Casimir inequalities for a spin-(1, ½, 1, 1) Heisenberg strip with four sites, one square and one pendant spin per cell

Each cell n ∈ ℤ has spins aₙ, bₙ, cₙ and dₙ of lengths 1, ½, 1 and 1 (ħ = 1), and

H = Σₙ [aₙ·bₙ + aₙ·cₙ + dₙ·aₙ₊₁ + aₙ·aₙ₊₁ + cₙ·dₙ].

Bound the ground-state energy per cell, e, in exact rationals by adding angular momenta.

Bounds and percentage ranges are rounded outwards (lower ends down, upper ends up), but a fraction's decimal after ≈ is rounded to the nearest. The gap and percentages come from the printed bounds.

Averaged over n, let x = ⟨aₙ·bₙ⟩, y = ⟨aₙ·cₙ + dₙ·aₙ₊₁⟩/2, z = ⟨aₙ·aₙ₊₁⟩ and u = ⟨cₙ·dₙ⟩, so that e = x + 2y + z + u. A block here is two groups of spins, with one coupling inside each and one between them. The pairs in a group of total length A add up to [A(A + 1) − Σs(s + 1)]/2, and groups of lengths A ≥ B have a scalar product in [−B(A + 1), AB]. A block's lowest level, averaged over its images under the lattice's symmetries, is a linear inequality on the means, and a linear program combines these.

Single bonds give x ≥ −1, y ≥ −2, z ≥ −2 and u ≥ −2, so e ≥ −1 − 4 − 2 − 2 = −9.

Blocks of three spins:
- a₂·(d₁ + c₂) ≥ −1×(2 + 1), so y ≥ −3/2 (the last optimum had −2).
- d₁·(c₁ + a₂) ≥ −1×(2 + 1), so y + u ≥ −3 (was −4).
- a₂·(a₁ + a₃) ≥ −1×(2 + 1), so z ≥ −3/2 (was −2).
Then e = x + y + (y + u) + z ≥ −1 − 3/2 − 3 − 3/2 = −7. An optimal point is x = −1, y = −3/2, z = −3/2, u = −3/2.

Blocks of four spins:
- a₂·(d₁ + b₂ + c₂) ≥ −1×(5/2 + 1), so x + 2y ≥ −7/2 (was −4).
- a₂·(a₁ + b₂ + a₃) ≥ −1×(5/2 + 1), so x + 2z ≥ −7/2 (was −4).
Then e = (1/2)(x + 2y) + (1/2)(x + 2z) + (y + u) ≥ −7/4 − 7/4 − 3 = −13/2 = −6.5. An optimal point is x = −1, y = −5/4, z = −5/4, u = −7/4.

Blocks of five spins:
- a₂·(d₁ + b₂ + c₂ + a₃) ≥ −1×(7/2 + 1), so x + 2y + z ≥ −9/2 (was −19/4).
- a₂·(a₁ + d₁ + b₂ + a₃) ≥ −1×(7/2 + 1), so x + y + 2z ≥ −9/2 (was −19/4).
Then e = (1/3)x + (1/3)(x + 2y + z) + (1/3)(x + y + 2z) + (y + u) ≥ −1/3 − 3/2 − 3/2 − 3 = −19/3 ≈ −6.3333. An optimal point is x = −1, y = −7/6, z = −7/6, u = −11/6.

Blocks of six spins:
- a₂·(a₁ + d₁ + b₂ + c₂ + a₃) ≥ −1×(9/2 + 1), so x + 2y + 2z ≥ −11/2 (was −17/3).
Then e = (1/2)x + (1/2)(x + 2y + 2z) + (y + u) ≥ −1/2 − 11/4 − 3 = −25/4 = −6.25. An optimal point is x = −1, y = −1, z = −5/4, u = −2.

All two-group blocks of up to six among nine consecutive spins (ordered a₁, b₁, c₁, d₁, a₂, …), with 21 unknowns, stay at −25/4.

From above, take products of blocks in which two groups at full length are coupled to their least total spin. The projection theorem gives the moments, and a bond between blocks has their product. Periods of 1 and 2 cells were searched.
- Single spins, repeated every two cells: point a₁, d₁, b₂, c₂ up and b₁, c₁, a₂, d₂ down. Then x = −1/2, y = −1, z = −1 and u = −1, so e ≤ −9/2 = −4.5.
- Pairs: nothing lower was found.
- Up to five spins, repeated every two cells: couple d₁ + b₂ + c₂ + a₃ (spin 7/2) with a₂ to total spin 5/2, pointing up, so that, for example, ⟨a₂·b₂⟩ = −9/14, ⟨d₁·a₂⟩ = −9/7, ⟨bᶻ₂⟩ = 45/98, ⟨dᶻ₁⟩ = 45/49 and ⟨aᶻ₂⟩ = −5/7; point b₁, c₁, d₂ down. Then x = (−45/98 − 9/14)/2 = −27/49, y = (−2×9/7 − 2×45/49)/4 = −54/49, z = (−225/343 − 9/7)/2 = −333/343 and u = −45/49, so e ≤ −1593/343 ≈ −4.6443.

Numerically, weighted clusters of 9 spins certify e ≥ −5.924 (0.2 s for the best cluster tried), and a matrix-product state of bond dimension 32 certifies e ≤ −5.602 (1 s). The gap between the rational bounds −25/4 and −1593/343 is 1.61, about 29% of |e| ≈ 5.602. By the numerical bounds, the rational lower bound's own error is 20 to 41% of that gap.

The matrix-product state has x = −0.692, y = −1.176, z = −1.010 and u = −1.549 (uncertified). Its excess over −25/4, which includes its own error, is the sum of each inequality's slack times its multiplier:

inequality | slack | multiplier | product
x ≥ −1 | 0.308 | 1/2 | 0.154
x + 2y + 2z ≥ −11/2 | 0.436 | 1/2 | 0.218
y + u ≥ −3 | 0.275 | 1 | 0.275

These products, from the rounded means, add up to 0.647.

With coupling J on the u bonds, e = x + 2y + z + Ju. The inequalities above give:

J | optimal x, y, z, u | e ≥
0 to 1 | −1, −5/4, −1, −7/4 | −9/2 − (7/4)J
1 to 4 | −1, −1, −5/4, −2 | −17/4 − 2J